Entropy of the lattice gas with at most two particles to a bond on the square–octagon lattice

The infinite square–octagon lattice has sites A, B, C and D in each cell (x,y). The bonds are A–B, A–C, A–D(0,−1), B–C(−1,0), B–D, C–D and their translates, where a bare letter means cell 0. Each site holds n = 0 to 2 particles, and cᵢⱼ is 1 if nᵢ + nⱼ > 2 and otherwise 0. The Boltzmann weight has a factor (1 − cᵢⱼ) for each bond. Z sums these weights on a box of N sites with free boundaries. Bound p = lim (ln Z)/N, the entropy per site.

Bounds are rounded outwards (lower ones down, upper ones up). Gaps and percentages come from the printed numbers.

Give the states 0, 1, 2 independent probabilities (1/2, 1/2, 0) on every site, which breaks no exclusion. No state has an entropy above p, so p ≥ 0.6931.

Order the sites by y, then x, then letter, and write the weight as a product of one factor W per site, which depends on that site and on a few earlier ones, its shield. Summing over the last site turns its W into a number R(shield), and so on backwards, so each site multiplies Z by between min R and max R. Moving a positive factor from some sites in one W to their translates in another leaves p unchanged, and can make R more even. Each site is numbered 0, and its shield 1, 2, … is the first k of its list, but always includes those before the semicolon, with which it interacts.
A: D(0,−1); C(−1,0), D(1,−1), D(−1,0), D(2,−1), D(3,−1)
B: A, C(−1,0); D(1,−1), D(−1,0), D(2,−1), D(−2,0)
C: A; B, D(1,−1), D(2,−1), D(−1,0), D(3,−1)
D: C, B; D(−1,0), D(−2,0), D(1,−1), D(2,−1)
States that break an exclusion within the shield cannot occur, and are left out.

With nothing moved, only the sites that interact with site 0 matter.
A: W = (1 − c₀₁), so R(0) = 3, R(1) = 2, R(2) = 1.
B: W = (1 − c₀₁)(1 − c₀₂), so R(00) = 3, R(01) = R(10) = R(11) = 2, and otherwise R = 1.
C: W = (1 − c₀₁), so R(0) = 3, R(1) = 2, R(2) = 1.
D: W = (1 − c₀₁)(1 − c₀₂), so R(00) = 3, R(01) = R(10) = R(11) = 2, and otherwise R = 1.
Hence 1 × 1 × 1 × 1 ≤ e^(4p) ≤ 3 × 3 × 3 × 3, and 0.000 ≤ p ≤ 1.099.

At k = 1, move factors from 2 of B to 0 of C; 2 of D to 0 of B; 1 of D to 0 of C; 1 of A to 0 of D; 1 of B to 0 of A and 1 of C to 0 of A.
A: W = (1 − c₀₁) · (6/5)^(n₁²) · (8/9)^(n₀²) · (9/11)^(n₀²), so R(0) = 1 + 0.727 + 0.280 = 2.007, R(1) = 1.200 + 0.873 = 2.073, R(2) = 2.074.
B: W = (1 − c₀₁)(1 − c₀₂) · (14/11)^n₂ · (4/5)^n₀ · (9/8)^(n₁²), so R(00) = 2.440, R(01) = 2.291, R(02) = 1.620, R(10) = 2.025, R(11) = 2.577, R(12) = 1.822, R(20) = 1.602, R(21) = 2.039, R(22) = 2.595.
C: W = (1 − c₀₁) · (11/14)^n₀ · (5/4)^(n₀ − n₀²) · (11/9)^(n₁²), so R(0) = 1 + 0.786 + 0.395 = 2.181, R(1) = 1.2222 + 0.9603 ≈ 2.183, R(2) = 2.232.
D: W = (1 − c₀₁)(1 − c₀₂) · (5/4)^(−n₁ + n₁² + n₂) · (5/6)^(n₀²), so R(00) = 1 + 0.8333 + 0.4823 ≈ 2.316, R(01) = R(11) = 1.250 + 1.042 = 2.292, R(02) = R(12) = R(20) = 1.563, R(10) = 1 + 0.833 = 1.833, R(21) = 1.953, R(22) = 2.441.
Hence, rounding outwards, 2.007 × 1.601 × 2.180 × 1.562 ≤ e^(4p) ≤ 2.074 × 2.595 × 2.232 × 2.442, and 0.598 ≤ p ≤ 0.845.

Next, arbitrary moved factors are optimized for each side separately, the lower one by a local search. The upper bound is then the Markov entropy decomposition, which replaces the entropy per site by that of a site given its shield. Gaps are relative to Δ ≈ 0.760, the midpoint of the best bounds.
k | shield states | p ≥ | p ≤ | gap/Δ | time
1 | 24 | 0.735 | 0.810 | 9.9% | 0.2 s
2 | 33 | 0.7572 | 0.7629 | 0.75% | 0.2 s
3 | 99 | 0.76014 | 0.76075 | 0.080% | 0.3 s
4 | 243 | 0.76030 | 0.76057 | 0.036% | 0.5 s
5 | 729 | 0.760389 | 0.760415 | 0.0034% | 2 s
6 | 2,187 | 0.760397 | 0.760408 | 0.0014% | 13 s

The Bethe approximation, 0.7587, lies 0.22% of Δ below the best lower bound. At k = 4, the upper bound is 1.099 with nothing moved, 0.8096 with one-site factors, 0.76069 with pairs and 0.76057 with triples, as with all factors.

The local distribution that attains the k = 6 upper bound has, uncertified, ⟨nᵢ⟩ = 0.515, against 0.500 in the product state. With an added weight w^(nᵢ) for each site, the bounds on p are these.
w | product state ≥ | k = 4 ≥ | k = 4 ≤
4/5 | 0.587 | 0.65050 | 0.65062
7/8 | 0.628 | 0.69335 | 0.69352
10/11 | 0.646 | 0.71214 | 0.71233
1 | 0.693 | 0.76030 | 0.76057
11/10 | 0.741 | 0.81031 | 0.81069
8/7 | 0.761 | 0.83088 | 0.83131
5/4 | 0.810 | 0.88024 | 0.88082